7 + 7 unequal charges on the sphere S² with the Gaussian core exp(−3r²)

14 classical particles lie on the unit sphere in ℝ³: 7 of kind A with charge q = 1 and 7 of kind B with charge q = 3. A pair at chord distance r has the energy qq′ times exp(−3r²). Enclose the lowest total energy E₀.

Bounds are rounded outwards (lower ones down, upper ones up). Unless stated otherwise, gaps come from the printed bounds.

With t = x·y = 1 − r²/2, two unit charges have f(t) = exp(6t − 6). The zonal polynomials of S² are P₁ = t, P₂ = (3t² − 1)/2, P₃ = (5t³ − 3t)/2, P₄ = (35t⁴ − 30t² + 3)/8, … By the addition theorem, Σ_ij z_i z_j P_k(t_ij) ≥ 0 for any weights z.

First take z = q. Then any h = Σ c_k P_k ≤ f with c₁, c₂, … ≥ 0 gives E₀ ≥ [784c₀ − 70h(1)]/2, as Σq = 28 and Σq² = 70. That is the Delsarte–Yudin problem for M = 56/5 ≈ 11.2 equal particles. If their low multipoles vanished, a particle's partners would have Σ t^j = M⟨t^j⟩ − 1, with the uniform average ⟨t^j⟩, that is −1, 2.7333, −1, 1.24, −1, … The best h of degree m touches f at the nodes t of their Gauss or Radau rule, with weights w, and proves 35 Σ w f. The table uses the unrounded t and w.
m | t (w) | f(t) | lower bound
1 | −0.098 (10.2) | 0.001376 | 0.49
2 | −1 (2.46), 0.188 (7.74) | 6.144×10⁻⁶, 0.007677 | 2.08
3 | −0.649 (4.69), 0.371 (5.51) | 5.053×10⁻⁵, 0.02297 | 4.43
4 | −1 (0.86), −0.479 (4.51), 0.418 (4.83) | 6.144×10⁻⁶, 0.0001399, 0.03035 | 5.15

A single h touches f at the same t for all pairs, whatever their charges. Instead give pairs of the kinds a and b their own h_ab = c_ab + Σ G_k[a, b] P_k ≤ f. If the matrices G_k are positive semidefinite, each multipole term T_k = ½ Σ_ij q_i q_j G_k[a_i, a_j] P_k(t_ij) is nonnegative, and E is a constant plus Σ_pairs qq′(f − h_ab) + Σ T_k. A certificate of degree 4, checked in interval arithmetic, is
h_AA = 0.058433 + 0.16954 P₁ + 0.18176 P₂ + 0.14072 P₃ + 0.07007 P₄
h_AB = 0.047881 + 0.11875 P₁ + 0.12116 P₂ + 0.07844 P₃ + 0.02815 P₄
h_BB = 0.035384 + 0.08318 P₁ + 0.08077 P₂ + 0.04428 P₃ + 0.01131 P₄
The G_k pass an exact positivity test, with determinants 7.7×10⁻⁷, 1.0×10⁻⁶, 7.8×10⁻⁵, 6.9×10⁻⁸. The constant is qq′c_ab for each pair, less ½q² Σ_k G_k[a, a] for each particle:
E₀ ≥ 21 × 0.058433 + 147 × 0.047881 + 189 × 0.035384 − 3.5 × 0.56209 − 31.5 × 0.21954 = 6.070351.

Semidefinite programs give the best certificates. The middle columns are the dual optimum's nearest shell with at least 0.05 partners, as t (partners), and are uncertified.
degree | A around A | A around B | B around B | lower bound | seconds
1 | −0.005 (6) | −0.067 (7) | −0.129 (6) | 0.51 | 0.05
2 | 0.323 (5.21) | 0.232 (4.93) | 0.144 (4.76) | 2.22 | 0.07
4 | 0.662 (3.71) | 0.479 (2.29) | 0.348 (3.52) | 6.071 | 0.1
5 | 0.731 (2.34) | 0.482 (2.8) | 0.349 (3.2) | 6.321 | 0.1
6 | 0.701 (3.22) | 0.501 (1.88) | 0.361 (3.61) | 6.384 | 0.2
10 | 0.705 (3.28) | 0.497 (1.67) | 0.372 (3.65) | 6.4357 | 0.3
18 | 0.704 (3.25) | 0.499 (1.72) | 0.372 (3.61) | 6.4388 | 0.6

The best of 800 numerical descents (point group Cs) has its nearest pairs in these ranges (up to four in a row).
pairs | t (partners) | energy of all such pairs
A around A | 0.75 to 0.6 (3.14), 0.21 (0.57), 0.14 to 0.06 (1.43), −0.46 to −0.52 (0.86) | 1.8314
A around B | 0.58 to 0.43 (1.86), 0.01 to −0.03 (0.57), −0.16 to −0.26 (1.29), −0.39 to −0.45 (1.14) | 2.1506
B around B | 0.4 to 0.32 (3.43), −0.46 (0.57), −0.55 to −0.63 (1.71), −0.94 (0.29) | 2.5534
So 6.4388 ≤ E₀ ≤ 6.5354. Relative to the upper bound, the gap is 21% with a single h of degree 4, and with matrices 92% at degree 1, 66% at 2, 7.1% at 4, 3.3% at 5, 2.3% at 6, 1.5% at 10 and 1.5% at 18.

From unrounded values, the last gap comes from f − h on AB pairs (26%), T₃ (23%), T₇ (10%), f − h on BB pairs (10%) and other terms, each no larger (31% in all). In the degree-18 certificate, the top eigenvectors of G₁, G₂, …, times the charges, weight a B 2, 1.87, 1.56, 1.06, 0.37, −0.45, −1.55 times as much as an A, against the charge ratio 3.